One electron on the bare nuclei of C₃H₅FO₂ (SMILES CC(F)C(=O)O)

The 11 nuclei of C₃H₅FO₂ are fixed by this idealized Z-matrix, in bohr and degrees:
C1
C2 C1 2.85
F3 C2 2.6 C1 108
C4 C2 2.85 C1 111 F3 −125
O5 C4 2.3 C2 126 C1 −45
O6 C4 2.55 C2 114 C1 140
H7 C1 2.05 C2 112 F3 −175
H8 C1 2.05 C2 111 F3 65
H9 C1 2.05 C2 110 F3 −55
H10 C2 2.05 C1 111 H7 −60
H11 O6 1.85 C4 105 C2 180
One nonrelativistic electron in ℝ³ has H = −½Δ − Σ Zᵢ/rᵢ in atomic units. We enclose the deepest levels of this ion, C₃H₅FO₂⁴⁷⁺.

Bounds are rounded outwards (lower ones down, upper ones up). Percentages come from the printed numbers.

Near a nucleus Z, the other 10 attract by Φ + U₁ + U₂ + …, where the multipole Uₗ has the angular mean square (Mₗrˡ)²/(2l+1), so M₁ is the field. Its 1s level should be near e = −Z²/2 − Φ. Distances are shown rounded, but all sums use them unrounded.
C1: Φ = 6/2.85 + 9/4.41 + 6/4.70 + 8/5.55 + 8/6.79 + 3×1/2.05 + 1/4.06 + 1/8.06 ≈ 9.876, so e ≈ −27.876. The fields, 0.74 from C2, 0.46 from F3, 0.27 from C4, 0.26 from O5 and 6 more, combine to M₁ = 1.49; M₂ = 0.278 and M₃ = 0.198.
C2: Φ = 2×6/2.85 + 9/2.6 + 8/4.60 + 8/4.53 + 1/4.09 + 1/4.06 + 1/4.04 + 1/2.05 + 1/6.07 ≈ 12.569, so e ≈ −30.569. The fields, 1.3 from F3, 0.74 from C1, 0.74 from C4, 0.39 from O6 and 6 more, combine to M₁ = 1.01; M₂ = 0.377 and M₃ = 0.345.
F3: Φ = 6/4.41 + 6/2.6 + 6/4.56 + 8/6.73 + 8/4.98 + 1/6.22 + 1/5.003 + 1/4.83 + 1/3.71 + 1/6.80 ≈ 8.764, so e ≈ −49.264. The fields, 0.89 from C2, 0.32 from O6, 0.31 from C1, 0.29 from C4 and 6 more, combine to M₁ = 1.85; M₂ = 0.432 and M₃ = 0.132.
C4: Φ = 6/4.70 + 6/2.85 + 9/4.56 + 8/2.3 + 8/2.55 + 1/5.21 + 1/5.18 + 1/6.48 + 1/3.99 + 1/3.52 ≈ 13.046, so e ≈ −31.046. The fields, 1.5 from O5, 1.2 from O6, 0.74 from C2, 0.43 from F3 and 6 more, combine to M₁ = 0.073; M₂ = 0.827 and M₃ = 0.454.
O5: Φ = 6/5.55 + 6/4.60 + 9/6.73 + 6/2.3 + 8/4.20 + 1/5.21 + 1/5.96 + 1/7.51 + 1/5.38 + 1/4.18 ≈ 9.157, so e ≈ −41.157. The fields, 1.1 from C4, 0.45 from O6, 0.28 from C2, 0.20 from F3 and 6 more, combine to M₁ = 2.16; M₂ = 0.622 and M₃ = 0.225.
O6: Φ = 6/6.79 + 6/4.53 + 9/4.98 + 6/2.55 + 8/4.20 + 1/7.66 + 1/6.95 + 1/8.37 + 1/5.56 + 1/1.85 ≈ 9.388, so e ≈ −41.388. The fields, 0.92 from C4, 0.45 from O5, 0.36 from F3, 0.29 from H11 and 6 more, combine to M₁ = 1.82; M₂ = 0.473 and M₃ = 0.188.

Cutting space into disjoint balls and their exterior, with Neumann conditions, lowers every level. For a nucleus alone in a ball of radius d, the slopes of hydrogen's regular s and p solutions at Zd give floors, in units of Z²: F (d = 1.1) has its first two levels above −0.501×81 and −0.142×81; O (d = 0.7) has its first two levels above −0.503×64 and −0.181×64; C (d = 0.8) has its first two levels above −0.509×36 and −0.193×36; H (d = 0.5) has no level under −3.056. In C4's ball the others attract by at most Σ Z/(distance − 0.8) ≈ 6/3.90 + 6/2.05 + 9/3.76 + 8/1.5 + 8/1.75 + 1/4.41 + 1/4.38 + 1/5.68 + 1/3.19 + 1/2.72, which rounds up to 18.1. The exterior's potential is harmonic, so it is lowest on some ball's surface. For each ball, here are that attraction, the floors under its first two levels, and the floor under the potential on its surface.
ball | others | first | second | surface
C1 | 12.9 | −31.3 | −19.9 | −20.4
C2 | 17.1 | −35.5 | −24.1 | −24.6
F3 | 12.4 | −53.0 | −24.0 | −20.6
C4 | 18.1 | −36.5 | −25.1 | −25.6
O5 | 11.4 | −43.6 | −23.0 | −22.9
O6 | 11.7 | −43.9 | −23.3 | −23.2
H10 (the worst H) | 14.2 | −17.3 | – | −16.2
So at most 6 levels lie under ρ = −25.6, set by C4's surface, and the ground energy is at least −53, against −1152 for the united atom.

With that count, Temple's lower bound lies about σ²/(−25.6 − e) under the energy of a trial function with variance σ². A plain 1s has σ² ≈ M₁²/Z² + 9M₂²/2Z⁴ + 45M₃²/Z⁶. The factor 1 + Σ Uₗ(1/(lZ²) + r/((l+1)Z)), over l ≤ L, cancels those multipoles and gains about 9M₁²/4Z⁴ + 15M₂²/2Z⁶ + 525M₃²/8Z⁸.
C1: σ² ≈ 1.49²/36 + 0.278²/288 + 0.198²/1037 ≈ 0.062, and with every remainder bounded it is at most 0.063, costing 0.063/2.28 = 0.028. Polarizing gains 0.0039 + 1.2×10⁻⁵ + 1.5×10⁻⁶, and leaves σ² ≤ 0.00071, 0.00020, 0.00015 for L = 1, 2, 3.
C2: σ² ≈ 1.01²/36 + 0.377²/288 + 0.345²/1037 ≈ 0.029, and with every remainder bounded it is at most 0.030, costing 0.030/4.97 = 0.0060. Polarizing gains 0.0018 + 2.3×10⁻⁵ + 4.7×10⁻⁶, and leaves σ² ≤ 0.00064, 0.00019, 4.5×10⁻⁵ for L = 1, 2, 3.
F3: σ² ≈ 1.85²/81 + 0.432²/1458 + 0.132²/11810 ≈ 0.042, and with every remainder bounded it is at most 0.043, costing 0.043/23.7 = 0.0018. Polarizing gains 0.0012 + 2.6×10⁻⁶ + 2.7×10⁻⁸, and leaves σ² ≤ 0.00019, 1.3×10⁻⁵, 1.1×10⁻⁵ for L = 1, 2, 3.
C4: σ² ≈ 0.073²/36 + 0.827²/288 + 0.454²/1037 ≈ 0.0027, and with every remainder bounded it is at most 0.0029, costing 0.0029/5.45 = 0.00053. Polarizing gains 9.3×10⁻⁶ + 0.00011 + 8.1×10⁻⁶, and leaves σ² ≤ 0.0028, 0.00027, 2.9×10⁻⁵ for L = 1, 2, 3.
O5: σ² ≈ 2.16²/64 + 0.622²/910 + 0.225²/5825 ≈ 0.073, and with every remainder bounded it is at most 0.074, costing 0.074/15.6 = 0.0047. Polarizing gains 0.0026 + 1.1×10⁻⁵ + 2.0×10⁻⁷, and leaves σ² ≤ 0.00068, 6.7×10⁻⁵, 5.3×10⁻⁵ for L = 1, 2, 3.
O6: σ² ≈ 1.82²/64 + 0.473²/910 + 0.188²/5825 ≈ 0.052, and with every remainder bounded it is at most 0.053, costing 0.053/15.8 = 0.0034. Polarizing gains 0.0018 + 6.4×10⁻⁶ + 1.4×10⁻⁷, and leaves σ² ≤ 0.00038, 3.6×10⁻⁵, 2.7×10⁻⁵ for L = 1, 2, 3.

Lehmann's method treats the 6 functions together: if (H−λ)(H−ρ) is negative on the span of m of them, m levels lie between λ and ρ. Terms between sites are bounded by Cauchy–Schwarz. This and Ritz's upper bounds take 0.8 s of interval arithmetic. The table has each level's enclosure without polarization, its widths before rounding as L grows, and the best enclosure.
level | near | L=0 | widths at L=1, 2, 3 | best | width/Φ
1 | F3 | [−49.2660, −49.2641] | 8×10⁻⁶, 5×10⁻⁷, 4×10⁻⁷ | [−49.2653613, −49.2653608] | 6×10⁻⁶%
2 | O6 | [−41.3913, −41.3879] | 2×10⁻⁵, 2×10⁻⁶, 2×10⁻⁶ | [−41.389801, −41.389799] | 2×10⁻⁵%
3 | O5 | [−41.1616, −41.1567] | 4×10⁻⁵, 4×10⁻⁶, 3×10⁻⁶ | [−41.159362, −41.159358] | 4×10⁻⁵%
4 | C4 | [−31.04673, −31.04619] | 0.0005, 5×10⁻⁵, 7×10⁻⁶ | [−31.046334, −31.046325] | 7×10⁻⁵%
5 | C2 | [−30.5751, −30.5691] | 0.0001, 4×10⁻⁵, 9×10⁻⁶ | [−30.570956, −30.570946] | 8×10⁻⁵%
6 | C1 | [−27.903, −27.875] | 0.0003, 8×10⁻⁵, 6×10⁻⁵ | [−27.87945, −27.87938] | 0.0007%

The O levels spread over at least 0.230, from O6 up to O5. The C levels spread over at least 3.16, from C4 up to C1. To more digits C1's e is in [−27.8755021, −27.8755020], so level 6 lies between 0.00387 and 0.00395 below it. The balls' −53 was 7.6% too low.